Proving the ground-state spin of a seven-site cluster with 11 bonds as a site energy varies

The seven sites have one orbital each, and the 11 bonds are 1–2–3–4–5, 1–4, 2–6, 2–7, 3–5, 3–6, 4–6 and 4–7. The Hamiltonian is H = −t Σ hᵢⱼ + U Σ nᵢ↑nᵢ↓, where hᵢⱼ = Σσ (c†ᵢσ cⱼσ + h.c.) hops along a bond. Here t = −1 and U = 6, so energies are in units of |t|.

Let H(λ) be this Hamiltonian with the energy of sites 1 and 7 raised by λ. E(S) is the finite model's lowest energy with eight electrons and total spin S. Which spin is lowest at each point of 0 ≤ λ ≤ 6?

Lower bounds are rounded down, intervals where the spin is proved are rounded inwards, and those that contain a crossing outwards. Percentages come from the printed intervals.

Values on a grid prove nothing in between, but each E is a minimum of functions linear in λ, and so is concave. It therefore lies above the chord through any two lower bounds, between their points, and below the straight line ⟨H(λ)⟩ of any one trial state, whose slope is that state's occupation of the shifted sites. The lower bounds below come from verified Cholesky factorizations (the numbers of multiplets are 490 for S = 0 and 588 for S = 1; 2.2 s in all), and the lines from the lowest state at each point, rounded upwards.

λ | E(0) ≥ | line above E(0) | E(1) ≥ | line above E(1) | other spins ≥
0 | 0.6129 | 0.613 + 2.2347λ | 0.6607 | 0.6608 + 2.1109λ | 1.0845
0.44 | 1.5821 | 0.6258 + 2.1736λ | 1.5820 | 0.6678 + 2.0781λ | 2.0287
0.5 | 1.7123 | 0.6292 + 2.1665λ | 1.7066 | 0.6696 + 2.0742λ | 2.1562
2 | 4.8630 | 0.7646 + 2.0493λ | 4.7560 | 0.7648 + 1.9957λ | 5.2687
3.4 | 7.6668 | 1.9688 + 1.6759λ | 7.4942 | 1.0222 + 1.9036λ | 8.0589
4 | 8.6460 | 2.2957 + 1.5876λ | 8.6087 | 1.4367 + 1.7931λ | 9.2150
4.2 | 8.9605 | 2.4196 + 1.5574λ | 8.9608 | 1.7188 + 1.7244λ | 9.5934
4.5 | 9.4209 | 2.617 + 1.5121λ | 9.4600 | 2.2432 + 1.6038λ | 10.1529
5 | 10.1583 | 2.9674 + 1.4383λ | 10.2207 | 2.9561 + 1.453λ | 11.0604
6 | 10.9837 | 7.6071 + 0.5628λ | 11.4450 | 6.4448 + 0.8334λ | 12.7535

The lines above E(1) from λ = 0.5 and 2 meet at λ ≈ 1.21274, at a height of 3.1851. The nearest rival chord, under E(0), is at 3.2094 there and clears both ends too, so S = 1 on that whole interval. Between λ = 6 and 5, the chord under E(1) minus the line 7.6071 + 0.5628λ above E(0) goes from 0.4611 to −0.2004, which gives S = 0 from 6 down to 5.303. Between λ = 4 and 4.2, the chord under E(0) minus the line 1.4367 + 1.7931λ above E(1) goes from 0.0369 to −0.00722, which gives S = 1 from 4 up to 4.167. The points were chosen one at a time, each near the middle of a long stretch that was still open. Using every interval's chords and the lines from its two ends, they decide this much:

point added | proved | share of the range left open
0 and 6 | S = 0 on (0, 0.1) and (5.63, 6) | 92%
4 | S = 0 on (0, 0.19) and (5.47, 6); S = 1 on (3.83, 4.05) | 84%
2 | S = 0 on (0, 0.25) and (5.47, 6); S = 1 on (1.18, 3.02) and (3.63, 4.05) | 49%
5 | S = 0 on (0, 0.25), (4.65, 5.28) and (5.31, 6); S = 1 on (1.18, 3.02) and (3.63, 4.13) | 35%
0.5 | S = 0 on (0, 0.42), (4.65, 5.28) and (5.31, 6); S = 1 on (0.46, 3.02) and (3.63, 4.13) | 20%
3.4 | S = 0 on (0, 0.42), (4.65, 5.28) and (5.31, 6); S = 1 on (0.46, 4.13) | 9.8%
4.5 | S = 0 on (0, 0.42), (4.3, 5.28) and (5.31, 6); S = 1 on (0.46, 4.15) | 3.7%
4.2 | S = 0 on (0, 0.421), (4.2, 5.288) and (5.303, 6); S = 1 on (0.456, 4.194) | 0.93%
0.44 | S = 0 on (0, 0.437), (4.2, 5.288) and (5.303, 6); S = 1 on (0.441, 4.194) | 0.42%

The singlet and the triplet cross somewhere in 0.437 ≤ λ ≤ 0.441. At λ = 0.44 their lines' slopes are 2.1736 and 2.0781, so raising λ favours the triplet. The triplet and the singlet cross somewhere in 4.194 ≤ λ ≤ 4.200. At λ = 4.2 their lines' slopes are 1.7244 and 1.5574, so raising λ favours the singlet.